Is the CCSD density matrix that of any state? The peroxynitrite ion (OONO⁻) with its O1–O2–N–O3 dihedral at 90°, (6e, 6o)

The model geometry is planar Cs, with these bond lengths in Å: O1–O2 1.35; N–O2 1.33; N–O3 1.21. Angles: O1–O2–N 118°, O3–N–O2 116°. Dihedral: O1–O2–N–O3 0°. From there the two halves turn rigidly about N–O2, until the dihedral O1–O2–N–O3 is 90°. H is the Coulomb Hamiltonian of 6 electrons in the 6 natural orbitals of a singlet CASSCF/STO-3G solution, with 13 inner orbitals kept full. This finite model is defined by its integrals in double precision, and its lower bounds say nothing about the continuum.

Orbitals (main atomic weights):
1: σ(N–O3); N 2p 46%, O3 2p 41%
2: σ(N–O2); O2 2p 41%, N 2p 41%
3: π(N–O3); O3 2p 58%, N 2p 40%
4: π*(N–O3); N 2p 53%, O3 2p 41%
5: σ*(N–O); N 2p 25%, O2 2p 24%, N 2s 23%
6: σ*(N–O); N 2p 52%, O3 2p 18%, O2 2p 18%

The determinant Φ with occupations |222000⟩ lies at −274.9060 hartree. E is H's lowest singlet eigenvalue, in millihartree (mEh) from there, and −E will be called the correlation energy. Which positivity conditions do the CCSD moments break, and does that take the CCSD energy below E?

Energy bounds are rounded outwards (lower ones down, upper ones up), and the Hartree–Fock, MP2, CCSD and CCSD(T) energies towards E. The bounds' gaps, and the percentages that follow, come from the printed numbers.

⟨H⟩ is linear in the one- and two-electron density matrices (the moments), so its minimum under conditions that every state obeys is a lower bound, here certified in interval arithmetic. The minimizing moments are called the optimum. With annihilators a, occupations n = a†a and their total N, ⟨B†B⟩ ≥ 0 for any linear combination B of monomials aa (D), a†a† (Q) or a†a (G). For aaa (T1) or a†aa (T2), the three-electron terms cancel in ⟨B†B + BB†⟩ ≥ 0. The moments are spin-invariant, and obey the sum rules ⟨X(N − 6)⟩ = ⟨XS_z⟩ = 0 for X = 1 or a†a.

Full CI (175 singlet functions) gives a state Ψ with the leading weights |222000⟩ 0.917, |220200⟩ 0.047, |121110⟩ 0.0064, |112011⟩ 0.0041, |121101⟩ 0.0040, |211101⟩ 0.0037. Ψ proves E ≤ −122.076 and is numerically exact, so a lower bound's gap to that is its own slack. MP2, CCSD (iterated from the CISD amplitudes) and CCSD(T) are floating-point values for the same H, on the restricted Hartree–Fock solution that Φ relaxes to. Its HOMO–LUMO gap is 0.71 hartree. In mEh from Φ, it lies at −0.981, MP2 at −96.088, CCSD at −120.542 and CCSD(T) at −121.330.

The CCSD moments are symmetrized matrix elements between its left (Λ) and right states. They obey the sum rules and give its energy, but since the two states differ, squares need not be positive. Like the optima, they are uncertified. In this selection, n with no arrow counts both spins, and S is an orbital's spin.
rounded mean of | Ψ | CCSD | DQG+T1+T2 | DQG
n₁ | 1.974 | 1.975 | 1.974 | 1.969
n₂ | 1.970 | 1.970 | 1.969 | 1.968
n₃ | 1.886 | 1.890 | 1.886 | 1.878
n₄ | 0.115 | 0.111 | 0.115 | 0.124
n₅ | 0.031 | 0.030 | 0.031 | 0.033
n₆ | 0.024 | 0.024 | 0.025 | 0.028
a†₄↑a†₄↓a₃↓a₃↑ | −0.212 | −0.209 | −0.212 | −0.220
a†₅↑a†₅↓a₂↓a₂↑ | −0.057 | −0.056 | −0.057 | −0.060
a†₆↑a†₆↓a₂↓a₂↑ | −0.057 | −0.057 | −0.057 | −0.069
S₃·S₄ | −0.009 | −0.009 | −0.009 | −0.008
S₅·S₆ | −0.005 | −0.005 | −0.006 | −0.004

An eigenvalue is the least value of a condition's mean square over B with coefficients of norm 1. For the CCSD moments:
condition | eigenvalue | its operator B
D | −0.00016 | 0.70 a₄↓a₄↑ − 0.37 a₅↓a₅↑ − 0.36 a₆↓a₆↑ − 0.24 a₅↓a₄↑ + 0.24 a₅↑a₄↓ + …
Q | −0.00016 | 0.64 a†₃↑a†₃↓ − 0.61 a†₁↑a†₁↓ − 0.29 a†₂↑a†₂↓ − 0.21 a†₁↑a†₂↓ + 0.21 a†₁↓a†₂↑ + …
G | −0.00018 | 0.43 a†₃↑a₄↑ − 0.43 a†₃↓a₄↓ − 0.36 a†₁↑a₅↑ + 0.36 a†₁↓a₅↓ + 0.34 a†₂↑a₆↑ + …
T1 | above −10⁻⁵ | –
T2 | −0.00044 | 0.46 n₄↓a₃↑ + 0.44 n₄↑a₃↑ − 0.28 a†₃↓a₄↓a₄↑ − 0.27 n₃↓a₃↑ + 0.22 n₆↑a₃↑ + …

CCSD violates D, for example on orbitals 3 [π(N–O3)], 4 [π*(N–O3)] and 5 [σ*(N–O)]. Take B₁ = a₃↓a₃↑, B₂ = a₄↓a₄↑ and B₃ = a₅↓a₅↑.
rounded mean of | Ψ | CCSD
B₁†B₁ = n₃↑n₃↓ | 0.935071 | 0.937275
B₂†B₂ = n₄↑n₄↓ | 0.048952 | 0.046873
B₃†B₃ = n₅↑n₅↓ | 0.007269 | 0.006938
B₁†B₂ = a†₃↑a†₃↓a₄↓a₄↑ | −0.211782 | −0.209018
B₁†B₃ = a†₃↑a†₃↓a₅↓a₅↑ | −0.012191 | −0.012136
B₂†B₃ = a†₄↑a†₄↓a₅↓a₅↑ | 0.004110 | 0.004111
For B = 2B₁ + 9B₂ − 2B₃, the last column gives ⟨B†B⟩ = 4×0.937275 + 81×0.046873 + 4×0.006938 − 36×0.209018 + 8×0.012136 − 36×0.004111 = −0.001991, against 0.059888 in Ψ.

CCSD violates Q, for example on orbitals 1 [σ(N–O3)], 3 [π(N–O3)], 4 [π*(N–O3)] and 5, 6 [σ*(N–O)]. Take B₁ = a†₄↑a†₆↑, B₂ = a†₄↑a†₅↑ and B₃ = a†₁↑a†₃↑.
rounded mean of | Ψ | CCSD
B₁†B₁ = (1−n₄↑)(1−n₆↑) = 1 − n₄↑ − n₆↑ + n₄↑n₆↑ | 0.93231 | 0.93397
B₂†B₂ = (1−n₄↑)(1−n₅↑) = 1 − n₄↑ − n₅↑ + n₄↑n₅↑ | 0.92922 | 0.93082
B₃†B₃ = (1−n₁↑)(1−n₃↑) = 1 − n₁↑ − n₃↑ + n₁↑n₃↑ | 0.00228 | 0.00129
B₁†B₂ = −(1 − n₄↑)a†₅↑a₆↑ | −0.00121 | −0.00135
B₁†B₃ = a₆↑a₄↑a†₁↑a†₃↑ = a†₁↑a†₃↑a₆↑a₄↑ | −0.02625 | −0.02545
B₂†B₃ = a₅↑a₄↑a†₁↑a†₃↑ = a†₁↑a†₃↑a₅↑a₄↑ | 0.02538 | 0.02415
For B = B₁ − B₂ + 35B₃, the last column gives ⟨B†B⟩ = 0.93397 + 0.93082 + 1225×0.00129 + 2×0.00135 − 70×0.02545 − 70×0.02415 = −0.02426, against 1.04285 in Ψ.

The lower bounds L are:
conditions | L | gap over −E | seconds
DQ | −406.536 | 233% | 0.2
DQG | −128.857 | 5.6% | 0.3
DQG+T1 | −124.262 | 1.8% | 0.4
DQG+T1+T2 | −122.324 | 0.20% | 2.5
Each comes with an identity ⟨H⟩ − L = a sum of squares, which holds for any moments that obey the sum rules. Split by condition, the certificates found give, in mEh:
certificate | moments | D | Q | G | T1 | T2 | rounding | ⟨H⟩ − L
DQ | Ψ | 143.836 | 140.623 | – | – | – | 0.001 | 284.460
DQ | CCSD | 142.571 | 143.423 | – | – | – | 0.000 | 285.994
DQG | Ψ | 0.763 | 0.443 | 5.574 | – | – | 0.001 | 6.781
DQG | CCSD | 0.709 | 0.431 | 7.174 | – | – | 0.001 | 8.315
DQG+T1 | Ψ | 0.086 | 0.132 | 1.395 | 0.572 | – | 0.001 | 2.186
DQG+T1 | CCSD | 0.011 | 0.057 | 3.057 | 0.594 | – | 0.001 | 3.720
DQG+T1+T2 | Ψ | 0.002 | 0.002 | 0.087 | 0.004 | 0.151 | 0.002 | 0.248
DQG+T1+T2 | CCSD | 0.007 | 0.009 | 0.374 | 0.012 | 1.378 | 0.002 | 1.782

CCSD is at least 1.534 mEh above E (about 1.3% of −E), although no state has its moments. CCSD(T) is at least 0.746 mEh above E (about 0.61% of −E). MP2 is at least 25.988 mEh above E (about 21% of −E).